A correlation in the hard-core lattice gas on the maple-leaf lattice with two types of bond

The infinite maple-leaf lattice has sites A to F in each cell (x,y). With a bare letter meaning cell 0, the bonds of type 1 are the translates of A–B, A–C, A–F(0,−1), B–C, B–E(−1,0), C–D, D–E, D–F and E–F; those of type 2 are the translates of A–D, A–E(0,−1), B–D(−1,0), B–F(0,−1), C–E(−1,0) and C–F. Each site holds n = 0 or 1 particles. The Boltzmann weight has a factor (1 − nᵢnⱼ) for each bond of type 1, (4/3)^(nᵢnⱼ) for each bond of type 2 and (2/3)^nᵢ for each site. Bound ⟨nᵢnⱼ⟩ on sites A and E(0,−1), averaged over the lattice's symmetries, in any periodic Gibbs state.

Bounds are rounded outwards (lower ones down, upper ones up), and the gaps between them come from the printed numbers.

Averaging over lattice symmetries keeps a state Gibbs. In a Gibbs state any finite set of free sites has Boltzmann probabilities given its boundary (the Dobrushin–Lanford–Ruelle equations), but the boundary's distribution is unknown. So any quantity's average lies between its least and greatest conditional mean, and terms that average to zero by symmetry may be added to it first. The tables give these conditional means, with one boundary state for each distinct row of means, and in each ⟨X⟩ is the wanted average. Boundary states that break an exclusion, or leave the free sites no allowed state, cannot occur and are left out.

Let site 0 = A be free, with the boundary 1 = B, 2 = C, 3 = F(0,−1), 4 = D, 5 = E(0,−1). Take X = n₀n₄, Y = n₁, V = n₄ and W = n₂. By symmetry ⟨Y⟩ = ⟨V⟩ and ⟨Y⟩ = ⟨W⟩.
boundary | odds 0:1 | X | Y | V | W | X + (4/11)(Y − V) − (2/11)(Y − W)
00000 | 3:2 | 0 | 0 | 0 | 0 | 0
00010 | 9:8 | 8/17 | 0 | 1 | 0 | 0.107
00011 | 27:32 | 32/59 | 0 | 1 | 0 | 0.179
00110 | 1:0 | 0 | 0 | 1 | 0 | −0.364
01000 | 1:0 | 0 | 0 | 0 | 1 | 2/11
10000 | 1:0 | 0 | 1 | 0 | 0 | 2/11
10010 | 1:0 | 0 | 1 | 1 | 0 | −0.182
X is least at 00000, 00110 and three other rows, so ⟨X⟩ ≥ 0. X + (4/11)(Y − V) − (2/11)(Y − W) is greatest at 01000 and 10000, so ⟨X⟩ ≤ 2/11.

Let sites 0 = A and 1 = D be free, with the boundary 2 = B, 3 = C, 4 = F(0,−1), 5 = E(0,−1), 6 = E, 7 = F, 8 = B(1,0). Take X = n₀n₁, Y = n₀, V = n₂ and W = n₃. By symmetry ⟨Y⟩ = ⟨V⟩ and ⟨V⟩ = ⟨W⟩.
boundary | odds 00:01:10:11 | X | Y | V | W | X − (3/11)(Y − V) − (3/22)(V − W)
0000000 | 27:18:18:16 | 16/79 | 34/79 | 0 | 0 | 0.085
0000001 | 81:72:54:64 | 64/271 | 118/271 | 0 | 0 | 0.117
0000010 | 3:0:2:0 | 0 | 2/5 | 0 | 0 | −0.109
0001000 | 81:54:72:64 | 64/271 | 136/271 | 0 | 0 | 0.099
0001001 | 243:216:216:256 | 256/931 | 472/931 | 0 | 0 | 200/1463
0001010 | 9:0:8:0 | 0 | 8/17 | 0 | 0 | −0.128
0010000 | 3:2:0:0 | 0 | 0 | 0 | 0 | 0
0100000 | 1:0:0:0 | 0 | 0 | 0 | 1 | 0.136
1000000 | 3:2:0:0 | 0 | 0 | 1 | 0 | 0.136
X is least at 0000010, 0001010 and three other rows, so ⟨X⟩ ≥ 0. X − (3/11)(Y − V) − (3/22)(V − W) is greatest at 0001001, so ⟨X⟩ ≤ 200/1463.

Let sites 0 = A, 1 = B and 2 = C be free, with the boundary 3 = F(0,−1), 4 = D, 5 = E(0,−1), 6 = E(−1,0), 7 = D(−1,0), 8 = F. Take X = (n₀n₄ + n₁n₃ + n₂n₆)/3, Y = (n₀ + n₁ + n₂)/3 and V = (n₃ + n₄ + n₆)/3. By symmetry ⟨Y⟩ = ⟨V⟩.
boundary | odds 000:001:010:100 | X | Y | V | X + (5/13)(Y − V)
000000 | 3:2:2:2 | 0 | 2/9 | 0 | 0.085
000001 | 9:8:6:6 | 0 | 20/87 | 0 | 0.088
000011 | 9:8:8:6 | 0 | 22/93 | 0 | 0.091
000100 | 9:8:0:6 | 8/69 | 14/69 | 1/3 | 0.066
000101 | 27:32:0:18 | 32/231 | 50/231 | 1/3 | 281/3003
001011 | 9:8:8:8 | 0 | 8/33 | 0 | 0.093
001100 | 9:8:0:8 | 8/75 | 16/75 | 1/3 | 0.061
001101 | 27:32:0:24 | 32/249 | 56/249 | 1/3 | 0.087
010100 | 9:0:0:8 | 8/51 | 8/51 | 2/3 | −0.039
011100 | 27:0:0:32 | 32/177 | 32/177 | 2/3 | −0.006
110100 | 1:0:0:0 | 0 | 0 | 1 | −0.385
X is least at 000000, 000001 and three other rows, so ⟨X⟩ ≥ 0. X + (5/13)(Y − V) is greatest at 000101, so ⟨X⟩ ≤ 281/3003.

Using every such identity gives a linear program for the boundary states' probabilities. Each row below adds one set of free sites, which replaces any that it contains. Gaps are relative to |⟨nᵢnⱼ⟩|, which is 0.0671 at the last row's midpoint.
region added | unknowns | ⟨nᵢnⱼ⟩ ≥ | ⟨nᵢnⱼ⟩ ≤ | gap | time
each single site | 15 | 0.000 | 0.118 | 176% | 0.01 s
F(0,−1), A | 15 | 0.040 | 0.118 | 116% | <0.01 s
A, B | 42 | 0.051 | 0.091 | 60% | 0.02 s
A, D | 87 | 0.053 | 0.071 | 27% | 0.06 s
A, B, C | 71 | 0.053 | 0.071 | 27% | 0.04 s
F(0,−1), A, B | 56 | 0.057 | 0.070 | 19% | 0.03 s
A, B, C, D | 45 | 0.059 | 0.070 | 16% | 0.03 s
D(−1,0), E(−1,0), A, B, C | 81 | 0.0634 | 0.0693 | 8.8% | 0.04 s
D(−1,0), E(−1,0), F(−1,0), A, B, C | 45 | 0.0636 | 0.0693 | 8.5% | 0.02 s
A, B, C, D, E, F, A(0,1) | 135 | 0.0649 | 0.0693 | 6.6% | 0.09 s

In row 10, the range is [0.0303, 0.2232] from one region and its own symmetries alone, [0.0632, 0.0702] with identities between single sites and [0.0649, 0.0693] with those between pairs. The largest shifts, in total variation, that each neighbour alone can cause in a site's distribution sum to as much as 3×32/59 + 2×72/1003 ≈ 1.77, so Dobrushin's criterion does not apply. With the weight (4/3)^(nᵢnⱼ) changed to w^(nᵢnⱼ), row 10 gives [0.0544, 0.0561] at w = 11/10, [0.0590, 0.0617] at w = 6/5, [0.0785, 0.0884] at w = 5/3 and [0.1047, 0.1325] at w = 5/2.